Bounds on the magnetization curve of the spin-1/2 Heisenberg antiferromagnet on a bond-depleted triangular lattice, J = (1/4, 1, 1/2, 2/3)

Spins 1/2 sit on an infinite triangular lattice with 2/9 of its bonds removed. Its 2D cell has three sites (A1, A2, B), and B(1,−1) is B shifted by (1,−1) cells. Each cell's seven bonds form four symmetry classes:
class 1, J₁ = 1/4: A1–B(1,−1), A2–B (making three-site paths)
class 2, J₂ = 1: A1–A2(−1,0) (making dimers)
class 3, J₃ = 1/2: A1–A2, A1–A2(0,−1) (making chains)
class 4, J₄ = 2/3: A1–B, A2–B(1,0) (making three-site paths)
H = Σ J Sᵢ·Sⱼ − h Σ Sᶻᵢ counts each bond once, with ħ = 1. Bound the ground-state energy per site e at every h ≥ 0, and the field h* at which all spins become polarized.

Decimal bounds and ranges are rounded outwards (lower ends down, upper ends up), the cone's coefficient of sin²θ up and its highest h down. Gaps come from the rounded bounds.

Let c₁, c₂, c₃, c₄ be the mean of ⟨S·S⟩ over each class, and m that of ⟨Sᶻ⟩, which by site letter is m = (2/3)m(A) + (1/3)m(B). Then e = (1/6)c₁ + (1/3)c₂ + (1/3)c₃ + (4/9)c₄ − hm. A piece with total spin T has Tᶻ ≤ T, so any rising line under its levels, plotted against T, is an operator inequality in Tᶻ. Averaged over the piece's symmetry copies, it holds for these means in any state. S₁, S₂, … are a piece's spins as listed, and a sum of spins shares its letter with its quantum number.

The bond A1–B(1,−1) has levels −3/4, 1/4 at T = 0, 1, so c₁ ≥ max[−3/4, m(A) + m(B) − 3/4].
The bond A1–A2(−1,0) likewise gives c₂ ≥ max[−3/4, 2m(A) − 3/4].
The bond A1–A2 likewise gives c₃ ≥ max[−3/4, 2m(A) − 3/4].
The bond A1–B likewise gives c₄ ≥ max[−3/4, m(A) + m(B) − 3/4].
(a) On the triangle {A1, B, A2(−1,0)}, T = S₁+S₂+S₃ gives S₁·S₂ + S₁·S₃ + S₂·S₃ = (1/2)T(T+1) − 9/8. Its lowest level for each T is −3/4, 3/4 at T = 1/2, 3/2, and Tᶻ averages to 2m(A) + m(B). So
  c₂ + 2c₄ ≥ max[−3/4, 3m(A) + (3/2)m(B) − 3/2].
(b) On the 5-site piece {A1, A2, A2(−1,0), A2(0,−1), B(1,−1)}, K = S₄+S₅, L = S₂+S₃+K and T = S₁+L give 2S₁·L + S₄·S₅ = T(T+1) − L(L+1) + (1/2)K(K+1) − 3/2. Its lowest level for each T is −11/4, −11/4, 9/4 at T = 1/2, 3/2, 5/2, and Tᶻ averages to 4m(A) + m(B). So
  2c₁ + 2c₂ + 4c₃ + c₄ ≥ max[−11/4, 20m(A) + 5m(B) − 41/4].
(c) The triangle {A1, A2, B} has the levels of (a), and Tᶻ averages to 2m(A) + m(B). So
  c₁ + c₃ + c₄ ≥ max[−3/4, 3m(A) + (3/2)m(B) − 3/2].

Minimizing e under these, with c₁ ≤ 1/4, c₂ ≤ 1/4, c₃ ≤ 1/4, c₄ ≤ 1/4, |m(A)| ≤ 1/2 and |m(B)| ≤ 1/2, gives a broken line:
h | optimal c₁, c₂, c₃, c₄ | optimal m(A), m(B) | e ≥
0 to 1/27 | 1/4, −3/28, −19/28, −9/28 | 1/28, 11/28 | −61/168 − (13/84)h
1/27 to 91/108 | 7/36, −5/36, −23/36, −11/36 | 1/18, 7/18 | −235/648 − (1/6)h
91/108 to 53/60 | 1/4, −9/44, −29/44, −9/44 | 1/22, 1/2 | −89/264 − (13/66)h
53/60 to 59/24 | 7/108, −53/108, −53/108, 7/108 | 7/54, 1/2 | −559/1944 − (41/162)h
above 59/24 | 1/4, 1/4, 1/4, 1/4 | 1/2, 1/2 | 23/72 − (1/2)h
As e is concave in h, and its slope is at least −1/2, only the corners need proof, each by a positive combination of the inequalities:
  h = 0: e = (1/126)(−c₁) + (11/63)(c₂ + 2c₄) + (5/63)(2c₁ + 2c₂ + 4c₃ + c₄) + (1/63)(c₁ + c₃ + c₄) ≥ −1/504 − 11/84 − 55/252 − 1/84 = −61/168
  h = 1/27: e = (1/162)(c₃ − 2m(A)) + (1/81)(c₄ − m(A) − m(B)) + (14/81)(c₂ + 2c₄) + (13/162)(2c₁ + 2c₂ + 4c₃ + c₄) + (1/162)(c₁ + c₃ + c₄) ≥ −1/216 − 1/108 − 7/54 − 143/648 − 1/216 = −239/648
  h = 91/108: e = (1/162)(c₃ − 2m(A)) + (1/81)(c₄ − m(A) − m(B)) + (7/81)(2c₂ + 4c₄ − 6m(A) − 3m(B)) + (13/162)(2c₁ + 2c₂ + 4c₃ + c₄) + (1/324)(2c₁ + 2c₃ + 2c₄ − 6m(A) − 3m(B)) ≥ −1/216 − 1/108 − 7/27 − 143/648 − 1/108 = −163/324
  h = 53/60: e = (1/90)(−m(B)) + (1/90)(c₃ − 2m(A)) + (4/45)(2c₂ + 4c₄ − 6m(A) − 3m(B)) + (7/90)(2c₁ + 2c₂ + 4c₃ + c₄) + (1/180)(2c₁ + 2c₃ + 2c₄ − 6m(A) − 3m(B)) ≥ −1/180 − 1/120 − 4/15 − 77/360 − 1/60 = −23/45
  h = 59/24: e = (13/36)(−m(B)) + (7/36)(c₂ − 2m(A)) + (1/6)(c₃ − 2m(A)) + (5/72)(2c₂ + 4c₄ − 6m(A) − 3m(B)) + (1/12)(2c₁ + 2c₃ + 2c₄ − 6m(A) − 3m(B)) ≥ −13/72 − 7/48 − 1/8 − 5/24 − 1/4 = −131/144

Trial states give upper bounds. In the cone state the spins have azimuth 0° at A1, 150° at A2, 255° at B in every cell, and one polar angle θ. So e ≤ −0.1838 sin²θ + (23/72) cos²θ − (1/2)h cos θ, which is least at cos θ ≈ 0.4968 h, up to 1.
State 1 has each class-2 bond at its lowest level with T = Tᶻ = 0, and the other spins up: c₁ = 0, c₂ = −3/4, c₃ = 0, c₄ = 0 and m = 1/6, so e ≤ −1/4 − (1/6)h.
State 2 has all spins up: c₁ = 1/4, c₂ = 1/4, c₃ = 1/4, c₄ = 1/4 and m = 1/2, so e ≤ 23/72 − (1/2)h.

The pieces are added one at a time below. Gaps are relative to 0.250, the size of the trial energy at h = 0. The last column is what the inequalities allow once e is at most the trial energy, before that is rounded.
h | e ≥ from bonds | with (a) | with (b) | with (c) | e ≤ | gap | m over its saturated value
0 | −0.959 | −0.625 | −0.369 | −0.364 | −0.250 (state 1) | 46% | ≤ 0.54
0.5 | −0.959 | −0.625 | −0.450 | −0.446 | −0.333 (state 1) | 45% | ≤ 0.59
1 | −0.959 | −0.709 | −0.545 | −0.541 | −0.416 (state 1) | 50% | 0.10 to 0.68
1.5 | −0.959 | −0.792 | −0.680 | −0.668 | −0.500 (state 1) | 67% | 0.18 to 0.86
2 | −0.987 | −0.875 | −0.815 | −0.794 | −0.680 (cone) | 46% | 0.31 to 1.00

Above h = 59/24 the lower bound equals the polarized state's energy, so h* ≤ 59/24 < 2.459. The cone is lower than that state up to h = 2.012. Small tilts εu, with u = −1, 1, 0 on A1, A2, B, do better. As Σ(uᵢ − uⱼ)² is 2, 4, 8 and 2 by class, they change a cell's energy by ε²/2 times hΣSᵢuᵢ² − ΣJSᵢSⱼ(uᵢ − uⱼ)² = h − 59/24, which is negative for h < 59/24. So h* = 59/24 exactly.